Bounds on the magnetization curve of the spin-1/2 Heisenberg antiferromagnet on the triangle-decorated body-centred cubic lattice, J = (1, 1)

Spins 1/2 sit on the infinite body-centred cubic lattice with an extra site joined to both ends of every bond. Its 3D cell has five sites (A, B1 to B4), and A(1,0,0) is A shifted by (1,0,0) cells. Each cell's twelve bonds form two symmetry classes:
class 1, J₁ = 1: A–A(1,0,0), A–A(0,1,0), A–A(0,0,1), A–A(1,1,1) (original bonds, making a connected net)
class 2, J₂ = 1: A–B1, A–B1(0,0,−1), A–B2, A–B2(1,0,0), A–B3, A–B3(−1,−1,−1), A–B4, A–B4(0,1,0) (making a connected net)
H = Σ J Sᵢ·Sⱼ − h Σ Sᶻᵢ counts each bond once, with ħ = 1. Bound the ground-state energy per site e at every h ≥ 0, and the field h* at which all spins become polarized.

Let c₁, c₂ be the mean of ⟨S·S⟩ over each class, and m that of ⟨Sᶻ⟩, which by site letter is m = (1/5)m(A) + (4/5)m(B). Then e = (4/5)c₁ + (8/5)c₂ − hm. A piece with total spin T has Tᶻ ≤ T, so any rising line under its levels, plotted against T, is an operator inequality in Tᶻ. Averaged over the piece's symmetry copies, it holds for these means in any state. S₁, S₂, … are a piece's spins as listed, and a sum of spins shares its letter with its quantum number.

The bond A–A(1,0,0) has levels −3/4, 1/4 at T = 0, 1, so c₁ ≥ max[−3/4, 2m(A) − 3/4].
The bond A–B1 likewise gives c₂ ≥ max[−3/4, m(A) + m(B) − 3/4].
(a) On the triangle {A, B1, A(0,0,1)}, T = S₁+S₂+S₃ gives S₁·S₂ + S₁·S₃ + S₂·S₃ = (1/2)T(T+1) − 9/8. Its lowest level for each T is −3/4, 3/4 at T = 1/2, 3/2, and Tᶻ averages to 2m(A) + m(B). So
  c₁ + 2c₂ ≥ max[−3/4, 3m(A) + (3/2)m(B) − 3/2].

Minimizing e under these, with c₁ ≤ 1/4, c₂ ≤ 1/4, |m(A)| ≤ 1/2 and |m(B)| ≤ 1/2, gives a broken line:
h | optimal c₁, c₂ | optimal m(A), m(B) | e ≥
0 to 12 | −1/4, −1/4 | 0, 1/2 | −3/5 − (2/5)h
above 12 | 1/4, 1/4 | 1/2, 1/2 | 3/5 − (1/2)h
As e is concave in h, and its slope is at least −1/2, only the corners need proof, each by a positive combination of the inequalities:
  h = 0: e = (4/5)(c₁ + 2c₂) ≥ −3/5
  h = 12: e = (42/5)(−m(B)) + (2/5)(2c₁ + 4c₂ − 6m(A) − 3m(B)) ≥ −21/5 − 6/5 = −27/5

Trial states give upper bounds. In the cone state the spins have azimuth 0° at A, 120° at B1, 120° at B2, 120° at B3, 240° at B4, advancing by 120°, 240° and 240° per cell along the axes, and one polar angle θ. So e ≤ −(3/10) sin²θ + (3/5) cos²θ − (1/2)h cos θ, which is least at cos θ = (5/18)h, up to 1.
State 1 has A down and the rest up: c₁ = 1/4, c₂ = −1/4 and m = 3/10, so e ≤ −1/5 − (3/10)h.
State 2 has all spins up: c₁ = 1/4, c₂ = 1/4 and m = 1/2, so e ≤ 3/5 − (1/2)h.

The pieces are added one at a time below. Gaps are relative to 0.300, the size of the trial energy at h = 0. The last column is what the inequalities allow once e is at most the trial energy, before that is rounded.
h | e ≥ from bonds | with (a) | e ≤ | gap | m over its saturated value
0 | −1.800 | −0.600 | −0.300 (cone) | 100% | ≤ 0.85
2 | −2.400 | −1.400 | −0.800 (state 1) | 200% | 0.20 to 0.92
4 | −3.000 | −2.200 | −1.400 (state 2) | 267% | 0.40 to 1.00
6 | −3.600 | −3.000 | −2.400 (state 2) | 200% | 0.60 to 1.00
8 | −4.200 | −3.800 | −3.400 (state 2) | 133% | 0.70 to 1.00
10 | −5.000 | −4.600 | −4.400 (state 2) | 67% | 0.76 to 1.00

Above h = 12 the lower bound equals the polarized state's energy, so h* ≤ 12. The cone is lower than that state up to h = 18/5. Small tilts εu, with u = 1, 0, 0, 0, 0 on A, B1, B2, B3, B4 and reversed with each step along the first, second or third axis, do better. As Σ(uᵢ − uⱼ)² is 16 and 8 by class, they change a cell's energy by ε²/2 times hΣSᵢuᵢ² − ΣJSᵢSⱼ(uᵢ − uⱼ)² = (1/2)h − 6, which is negative for h < 12. So h* = 12 exactly.